Moment hierarchy for the spin-1/2 XYZ model in a field on the pendant-spin trellis lattice, J = (1, 1, 1, 1), η = 0.8, Δ = 0.4, h = 1

Spins 1/2 with Pauli matrices X, Y, Z sit on the infinite trellis lattice with one extra site hanging from every site. Its 2D cell has four sites (A1, A2, B1, B2), and A1(1,0) is A1 shifted by (1,0) cells. Each cell's seven bonds form four symmetry classes:
class 1, J₁ = 1: A1–A1(1,0), A2–A2(1,0) (making chains)
class 2, J₂ = 1: A1–A2, A1–A2(1,0) (making chains)
class 3, J₃ = 1: A1–A2(0,1) (making dimers)
class 4, J₄ = 1: A1–B2, A2–B1 (to the pendant sites, making dimers)
H = Σ J (XᵢXⱼ + η YᵢYⱼ + Δ ZᵢZⱼ) − h Σ Zᵢ counts each bond once, with η = 0.8, Δ = 0.4 and h = 1. Bound the ground-state energy per site, e.

Bounds and proved ranges are rounded outwards (lower ends down, upper ends up), and the levels in the term-by-term sum down. Gaps and percentages come from the printed numbers.

Let x₁, x₂, x₃, x₄ be the means of ⟨XX⟩ over each class, y₁, y₂, y₃, y₄ those of ⟨YY⟩ over each class, z₁, z₂, z₃, z₄ those of ⟨ZZ⟩ over each class and m(A), m(B) those of ⟨Z⟩ over each letter's sites. Then e = 0.5 x₁ + 0.5 x₂ + 0.25 x₃ + 0.5 x₄ + 0.4 y₁ + 0.4 y₂ + 0.2 y₃ + 0.4 y₄ + 0.2 z₁ + 0.2 z₂ + 0.1 z₃ + 0.2 z₄ − 0.5 m(A) − 0.5 m(B). Let each bond take the field (1/6)|J| from an A site and |J| from a B site. One bond splits into blocks with ZZ = −1 and 1, with levels −2.2, 1.4, 0.4 ± √(0.2² + (1/3)²) in classes 1, 2 and 3; −0.4 ± √(1.8² + (5/6)²), 0.4 ± √(0.2² + (7/6)²) in class 4. Term by term, e ≥ −(5/4) × 2.2 − (1/2) × 2.3836 = −3.9418.

Any state bounds e from above. These repeat a unit along the given cell vectors, perhaps with commuting or disjoint gates on top, so that interval arithmetic can evaluate them on the infinite lattice.
optimized unit | repeated by | e ≤
eight unentangled spins | (2,0) (1,−1) | −1.4797
eight spins with 14 commuting gates exp(−iθSᶻSᶻ), one a bond, in local axes | (2,0) (1,−1) | −1.6509
one 16-site cluster | (3,1) (1,−1) | −1.6246
one 16-site cluster joined by two 4-site gates | (3,1) (1,−1) | −1.6674

The matrix ⟨P†Q⟩ over any list of operators is positive semidefinite in every state. A ground state averaged over symmetries keeps its energy, so entries can be equated under translations and 4 point operations, and many vanish or coincide by spin symmetries and time reversal. Optimizing over the remaining entries, or moments, is a semidefinite program, whose dual certificate is verified in interval arithmetic. Lists are centred on A1 and B1, with 1 included, and reach is the sum of an operator's sites' distances from the centre, in bonds. For example, with A1, A1(1,0), A2, A2(0,1) as sites 0 to 3, the matrix's real part includes
P \ Q | X₀ | X₁ | X₂ | iZ₀Y₂ | iZ₀Y₃
X₀ | 1 | x₁ | x₂ | y₂ | y₃
X₁ | x₁ | 1 | ⟨X₁X₂⟩ | 0 | 0
X₂ | x₂ | ⟨X₁X₂⟩ | 1 | −z₂ | 0
iZ₀Y₂ | y₂ | 0 | −z₂ | 1 | ⟨Y₂Y₃⟩
iZ₀Y₃ | y₃ | 0 | 0 | ⟨Y₂Y₃⟩ | 1

rung | operators added (how many at each centre) | moments | e ≥ | relative gap to −1.6674 | seconds
1 | X, Y, Z to reach 1 (21+6); H's own bond strings to reach 1 (18+3) | 73 | −1.9442 | 17% | <0.1
2 | X, Y, Z to reach 2 (66+21); H's own bond strings to reach 3 (84+18) | 1057 | −1.9361 | 16% | 0.5
3 | other Pauli strings on bonds to reach 2 (54+6) | 1286 | −1.8185 | 9.1% | 0.9
4 | X, Y, Z to reach 4 (246+141); H's own bond strings to reach 4 (102+27); other Pauli strings on bonds to reach 4 (204+54) | 4249 | −1.7763 | 6.5% | 14

Starting from rung 3's −1.8185, each group of operators is either dropped or extended by one shell, and the extensions' gains were used to choose rung 4:
operators | e ≥ if dropped | next reach (how many) | moments | e ≥ if extended
X, Y, Z | −1.8961 | 3 (141+66) | 1884 | −1.8008
H's own bond strings | −1.8316 | 4 (102+27) | 1496 | −1.8183
other Pauli strings on bonds | −1.9361 | 3 (168+36) | 2205 | −1.7895
Dropping other Pauli strings on bonds costs most, 0.1176 or 78% of that rung's gap. Of the extensions that were run, that of other Pauli strings on bonds gains most, 0.029 or 19% of that rung's gap.

Rung 4 raises the −3.9418 found by hand to −1.7763, with a separate certificate that isn't printed. So −1.7763 ≤ e ≤ −1.6674, which is 0.1877 to 0.2966 below the unentangled state's −1.4797. Diagonalizing 16 sites with periods (3,−1) (1,1) gives an uncertified −1.6758. Minimizing and maximizing a mean under rung 3 and e ≤ −1.6674 bounds it too.
symmetry-averaged mean | rung 4, uncertified | best trial state | proved range
x₁ | −0.597 | −0.805 | −0.949 to 0.061
x₂ | −0.172 | −0.015 | −0.485 to 0.136
x₃ | −0.685 | −0.808 | not run
x₄ | −0.611 | −0.676 | not run
y₁ | −0.327 | −0.197 | not run
y₂ | −0.136 | −0.081 | not run
y₃ | −0.398 | −0.203 | not run
y₄ | −0.388 | −0.280 | not run
z₁ | −0.217 | −0.175 | not run
z₂ | −0.090 | −0.052 | not run
z₃ | −0.266 | −0.190 | not run
z₄ | −0.184 | −0.146 | not run
m(A) | 0.077 | 0.079 | not run
m(B) | 0.664 | 0.641 | 0.040 to 0.981
XX on A1–A2(1,1) (2 steps) | 0.541 | not run | −0.314 to 0.939
XX on A1–B1 (2 steps) | 0.122 | not run | −0.200 to 0.468
XX on A1–B1(1,1) (3 steps) | −0.425 | not run | −0.882 to 0.412
XX on A1–B1(−1,0) (3 steps) | −0.293 | not run | not run
XX on A1–B1(2,1) (4 steps) | 0.286 | not run | not run

At other values of h, rung 3 and a state with commuting gates, its repeating unit and angles chosen afresh for each row, give these bounds, beside some of the rung's uncertified means:
h | e ≥ | e ≤ | relative gap | m(A) | m(B) | XX on A1–A2(1,1)
0.25 | −1.6303 | −1.4741 | 11% | 0.01 | 0.19 | 0.51
0.5 | −1.6683 | −1.5111 | 10% | 0.02 | 0.40 | 0.51
0.75 | −1.7331 | −1.5710 | 10% | 0.04 | 0.57 | 0.51
1.25 | −1.9187 | −1.7478 | 9.8% | 0.10 | 0.75 | 0.51
1.5 | −2.0297 | −1.8588 | 9.2% | 0.13 | 0.80 | 0.51
2 | −2.2793 | −2.1140 | 7.8% | 0.20 | 0.87 | 0.51